The three lowest Pᵉ levels of three bosons on a centre of charge 10, by Lehmann's method

Three identical spinless bosons of unit mass and charge −1 move around a fixed charge Z = 10. In the continuum and in atomic units, H = Σᵢ(pᵢ²/2 − 10/rᵢ) + Σᵢ<ⱼ 1/rᵢⱼ. The sector Pᵉ has L = 1 and even parity, with multiplets at E₁ ≤ E₂ ≤ …. Enclose E₁, E₂ and E₃.

Bounds and ranges are rounded outwards (lower ends down, upper ends up), with c and η rounded up, and caps down. Gaps and the last table's ranges come from the printed numbers.

For a large nuclear charge Z, first-order perturbation theory gives:
order as Z → ∞ | configuration | energy | at Z = 10
1 | 1s2p3p | −(49/72)Z² + 0.4544Z | −63.51
2 | 1s2p4p | −(21/32)Z² + 0.3744Z | −61.88
3 | 1s2p5p | −(129/200)Z² + 0.3347Z | −61.15
4 | 1s2p6p | −(23/36)Z² + 0.3125Z | −60.76

Lehmann's method needs a proved count of the Pᵉ levels below some ρ. Bazley's inequality 1/r₁₂ ≥ P(P r₁₂ P)⁻¹P gives solvable Hamiltonians below H, where P projects on pairs from a set of hydrogenic and compact Slater-type orbitals. All omitted orbitals of each l are lowered to the first of them (marked ≥) and feel no repulsion, so the lowest state that uses one is infinitely degenerate, and caps every bound.
orbitals | states | cap (core + omitted orbitals) | E₁ ≥ | E₂ ≥ | E₃ ≥ | E₄ ≥
no repulsion | – | – | −68.056 | −65.625 | −64.5 | −63.889
1s, 2p–6p | 10 | P° + ≥7p at −61.434 | −64.334 | −62.573 | −61.782 | −61.434
1s, 2p–7p | 15 | P° + ≥8p at −61.192 | −64.327 | −62.566 | −61.775 | −61.350
1s, 2p–7p + 5 compact | 148 | 1s + ≥3d, ≥3d at −61.112 | −63.953 | −62.240 | −61.471 | −61.112
1s, 2p–7p, 3d + 14 compact | 916 | P° + ≥8p at −60.876 | −63.880 | −62.185 | −61.421 | −61.013
1s, 2p–9p, 3d + 25 compact | 3581 | P° + ≥10p at −60.581 | −63.862 | −62.167 | −61.403 | −60.994

From above, 500 Gaussians exp(−Σ aᵢⱼ rᵢ·rⱼ) times one component of u × v, with u and v linear in the rᵢ, projected on Pᵉ, give E₁ ≤ −63.830736, E₂ ≤ −62.13756 and E₃ ≤ −61.37553. E₁ and E₂ are at least 1.6 apart; E₂ and E₃ are at least 0.73 apart; E₃ and E₄ are at least 0.38 apart. So exactly three levels lie below ρ = −60.994.

If (H − x)(H − ρ)/(H + c) is negative on a j-dimensional trial space, with H + c > 0, at least j levels lie between x and ρ. For normalized Ritz vectors ψᵢ with values Uᵢ, the inverse is needed only on Rᵢ = (H − Uᵢ)ψᵢ, and only from above (Goerisch). Split H into kinetic and potential energy, T + V. In this sector H ≥ −63.862, so a dilation gives 0.83T + V ≥ −63.862/0.83. Hence H + c ≥ 0.17(T + 40) for c = 83.8 ≥ 0.17 × 40 + 63.862/0.83. Heat kernels then give a matrix η ≥ ⟨Rᵢ,(T + 40)⁻¹Rⱼ⟩. As (ρ + c)/0.17 ≤ 135, level i loses about 135ηᵢᵢ/(ρ − Uᵢ) while that is well below the spacings. Otherwise a higher vector's loss can drag down the levels beneath it. The proved bounds solve the whole 3×3 problem, in ball arithmetic.
20 Gaussians (1.3 s):
  U₁ = −63.711, ‖R₁‖² = 731, η₁₁ = 0.0926, proved E₁ ≥ −79.3
  U₂ = −61.982, ‖R₂‖² = 944, η₂₂ = 0.116, proved E₂ ≥ −70.93
  U₃ = −61.202, ‖R₃‖² = 1280, η₃₃ = 0.137, proved E₃ ≥ −67.40
60 Gaussians (4.2 s):
  U₁ = −63.825, ‖R₁‖² = 303, η₁₁ = 0.00393, proved E₁ ≥ −64.012
  U₂ = −62.131, ‖R₂‖² = 310, η₂₂ = 0.00417, proved E₂ ≥ −62.899
  U₃ = −61.369, ‖R₃‖² = 310, η₃₃ = 0.00428, proved E₃ ≥ −62.51
200 Gaussians (19 s):
  U₁ = −63.83067, ‖R₁‖² = 47.1, loss ≈ 135 × 7.51×10⁻⁵/2.84 = 0.0036, proved E₁ ≥ −63.83422
  U₂ = −62.1374, ‖R₂‖² = 52.7, loss ≈ 135 × 1.20×10⁻⁴/1.14 = 0.014, proved E₂ ≥ −62.1515
  U₃ = −61.3754, ‖R₃‖² = 61.3, loss ≈ 135 × 1.41×10⁻⁴/0.381 = 0.050, proved E₃ ≥ −61.4249
500 Gaussians (120 s):
  U₁ = −63.830736, ‖R₁‖² = 14.0, loss ≈ 135 × 6.76×10⁻⁶/2.84 = 3.2×10⁻⁴, proved E₁ ≥ −63.831056
  U₂ = −62.13756, ‖R₂‖² = 15.1, loss ≈ 135 × 9.32×10⁻⁶/1.14 = 0.0011, proved E₂ ≥ −62.13867
  U₃ = −61.37553, ‖R₃‖² = 16.6, loss ≈ 135 × 1.08×10⁻⁵/0.382 = 0.0038, proved E₃ ≥ −61.37931

Lower bounds with 500 Gaussians, and gaps relative to binding energies of about 3.78, 2.08 and 1.32:
method | E₁ | E₂ | E₃
comparison Hamiltonian | −63.862 (0.83%) | −62.167 (1.4%) | −61.403 (2.1%)
Lehmann without the weight 1/(H + c) | −105.1 (1100%) | −75.4 (638%) | −68.76 (559%)
one vector, ρ = the next comparison level | −63.831251 (0.014%) | −62.13924 (0.081%) | −61.37932 (0.29%)
one vector, ρ = the bound just proved for the level above | −63.831243 (0.013%) | −62.13919 (0.078%) | −61.37932 (0.29%)
all three vectors together | −63.831056 (0.0085%) | −62.13867 (0.053%) | −61.37931 (0.29%)
For E₁, moving ρ from −62.167 to −60.994 by including the higher vectors narrows the gap by a factor of 1.6.

A core with L = 0 and even parity can't couple with a free boson to Pᵉ. The Pᵉ continuum starts at the lowest P° level of two bosons, which a separate calculation puts in [−60.05576, −60.05567]. The best enclosures follow, with each binding energy also written as 32/ν². The last two columns are the trial states', and uncertified.
i | Eᵢ | Eᵢ − E₁ | binding | ν | ⟨Σrᵢ⟩ | repulsion
1 | [−63.831056, −63.830736] | 0 | [3.77497, 3.77539] | [2.91134, 2.91151] | 2.20 | 3.909
2 | [−62.13867, −62.13756] | [1.6920, 1.6935] | [2.0818, 2.0830] | [3.9194, 3.9207] | 3.48 | 3.233
3 | [−61.37931, −61.37553] | [2.4514, 2.4556] | [1.3197, 1.3237] | [4.9167, 4.9243] | 5.14 | 2.904